Pair binding on a seven-site cluster with 17 bonds in the repulsive Hubbard model, over a range of U

The seven sites have one orbital each, and the 17 bonds are 1–2–3–4–5–6, 1–3, 1–4, 1–5, 1–6, 2–4, 2–5, 2–6, 2–7, 3–5, 3–6, 3–7 and 4–6. The Hamiltonian is H = −t Σ hᵢⱼ + U Σ nᵢ↑nᵢ↓, where hᵢⱼ = Σσ (c†ᵢσ cⱼσ + h.c.) hops along a bond. Here t = 1, so energies are in units of t.

E(N) is the lowest energy of this finite model with N electrons, and Δ = E(6) + E(4) − 2E(5) is negative when a pair binds. What is its sign throughout 6 ≤ U ≤ 16?

Lower bounds are rounded down, and intervals where Δ's sign is proved are rounded inwards. Percentages come from the printed intervals.

The one-electron levels are −5.136, −0.653, 1 (four times) and 1.789, so five free electrons leave an open shell, with one in the four orbitals at 1. Values on a grid prove nothing in between, but each E is a minimum of functions linear in U, and so is concave. It therefore lies above the chord through any two lower bounds, between their points, and below the straight line ⟨H(U)⟩ of any one trial state, whose slope is that state's number of doubly occupied sites. The lower bounds below come from verified Cholesky factorizations (the numbers of multiplets are 441 for N = 4, 735 for N = 5 and 1225 for N = 6; 2.2 s in all), and the lines from the lowest state at each point, rounded upwards.

U | E(4) ≥ | line above E(4) | E(5) ≥ | line above E(5) | E(6) ≥ | line above E(6)
6 | −9.0455 | −10.3249 + 0.2133U | −7.3748 | −8.9732 + 0.2665U | −5.7793 | −7.6855 + 0.3178U
8 | −8.6817 | −9.9225 + 0.1552U | −6.9231 | −8.4527 + 0.1913U | −5.2406 | −7.0635 + 0.2279U
10 | −8.4113 | −9.5903 + 0.118U | −6.5920 | −8.0238 + 0.1432U | −4.8468 | −6.5457 + 0.17U
12 | −8.2022 | −9.3137 + 0.0927U | −6.3400 | −7.67 + 0.1109U | −4.5486 | −6.1172 + 0.1308U
13.8 | −8.0510 | −9.1026 + 0.0763U | −6.1602 | −7.4029 + 0.0901U | −4.3370 | −5.7942 + 0.1056U
16 | −7.9005 | −8.883 + 0.0615U | −5.9835 | −7.1288 + 0.0716U | −4.1306 | −5.464 + 0.0834U

The lines above the mean of E(4) and E(6) from U = 13.8 and 16 meet at U ≈ 14.8595, at a height of −6.0969. The rival chord, under E(5), is at −6.0751 there and clears both ends too, so Δ < 0 on that whole interval. The points were chosen one at a time, each near the middle of a long stretch that was still open. Using every interval's chords and the lines from its two ends, they decide this much:

point added | proved | share of the range left open
6 and 16 | Δ < 0 on (6, 6.29) and (15.54, 16) | 93%
12 | Δ < 0 on (6, 6.39), (11.44, 13.52) and (14.16, 16) | 57%
8 | Δ < 0 on (6, 8.81), (10.99, 13.52) and (14.16, 16) | 28%
10 | Δ < 0 on (6, 13.52) and (14.16, 16) | 6.4%
13.8 | Δ < 0 on (6, 16) | 0%

Repulsion alone thus binds a pair here: at U = 8, two copies of the cluster gain at least 0.0750 (in units of t) by holding 4 and 6 electrons instead of 5 each.